Testing second-order perturbation theory for a hindered plane rotor

A plane rotor has H = −d²/dθ² + V with V = −2 cos θ − cos 3θ, on 2π-periodic functions and in units of its rotational constant. E₀ is its lowest energy. Let C be the energy through second order in P = V. First order is too high and the second-order term is negative, which suggests E₀ ≥ C. Prove or refute this.

Bounds are rounded outwards (lower ones down, upper ones up), and in the proof C is rounded towards E₀. Gaps and percentages come from the rounded numbers as printed.

The ground state has no node, so work among states even in θ. With c = cos θ ∈ [−1, 1], V = c − 4c³.

Without P = c − 4c³ the state is φ = 1, at energy 0. Averaging over the normalized measure, ⟨cⁿ⁺²⟩/⟨cⁿ⟩ = (n + 1)/(n + 2) and odd moments vanish, so ⟨c²⟩ = 1/2, ⟨c⁴⟩ = 3/8 and ⟨c⁶⟩ = 5/16. Then the first order is ⟨−4c³ + c⟩ = 0. The correction gφ solves −g″ = 4c³ − c, and matching powers gives g = 4c³/9 + 5c/3. The second order is
  ⟨gP⟩ = ⟨−16c⁶/9 − 56c⁴/9 + 5c²/3⟩ = −5/9 − 7/3 + 5/6 = −37/18
so C = −37/18 < −2.05.

For real W(θ), integrating ‖ψ′ + Wψ‖² by parts gives H = A†A + U, with A = d/dθ + W and U = V + W′ − W². As A†A ≥ 0, E₀ ≥ inf U, and a number lies under U if the difference can be written with no negative term. With W = ac sin θ, U = a²c⁴ − 4c³ + (2a − a²)c² + c − a, and inf U is largest near a = 1.43. For W = (3c/2) sin θ,
  W′ = 3c² − 3/2 and W² = 9c²/4 − 9c⁴/4
  U = 9c⁴/4 − 4c³ + 3c²/4 + c − 3/2
  U + 5/3 = 9c⁴/4 − 4c³ + 3c²/4 + c + 1/6 = (9/4)(c² − 8c/9 − 1/4)² + 7c²/72 + 5/192 ≥ 0
so E₀ ≥ −5/3 > −1.67. That exceeds C, so the claim is true here.

Upper bound. The mean energy of any trial state is at least E₀. Take ψ = 1 + c, so that ψ′ = −sin θ. Averaging over the normalized measure, ⟨cⁿ⁺²⟩/⟨cⁿ⟩ = (n + 1)/(n + 2) and odd moments vanish, so ⟨c²⟩ = 1/2 and ⟨c⁴⟩ = 3/8. Then
  norm = ⟨c² + 2c + 1⟩ = 1/2 + 1 = 3/2
  kinetic = ⟨−c² + 1⟩ = −1/2 + 1 = 1/2
  potential = ⟨−4c⁵ − 8c⁴ − 3c³ + 2c² + c⟩ = −3 + 1 = −2
and E₀ ≤ (1/2 − 2)/(3/2) = −1.

A more flexible state does better. Take ψ = 1 + 2c + c², so that ψ′ = (−2c − 2) sin θ. With ⟨c⁶⟩ = 5/16 as well,
  norm = ⟨c⁴ + 4c³ + 6c² + 4c + 1⟩ = 3/8 + 3 + 1 = 35/8
  kinetic = ⟨−4c⁴ − 8c³ + 8c + 4⟩ = −3/2 + 4 = 5/2
  potential = ⟨−4c⁷ − 16c⁶ − 23c⁵ − 12c⁴ + 2c³ + 4c² + c⟩ = −5 − 9/2 + 2 = −15/2
and E₀ ≤ (5/2 − 15/2)/(35/8) = −8/7 < −1.14.

So −1.67 ≤ E₀ ≤ −1.14, a gap of 30% of the zero-point energy (1.78). Numerically (uncertified) E₀ ≈ −1.221. On the same scale the lower bound misses it by 25%, and the upper bounds −1.00 and −1.14 by 12% and 4.6%. C ≈ −2.056 lies below the numerical E₀ by 47% of that scale.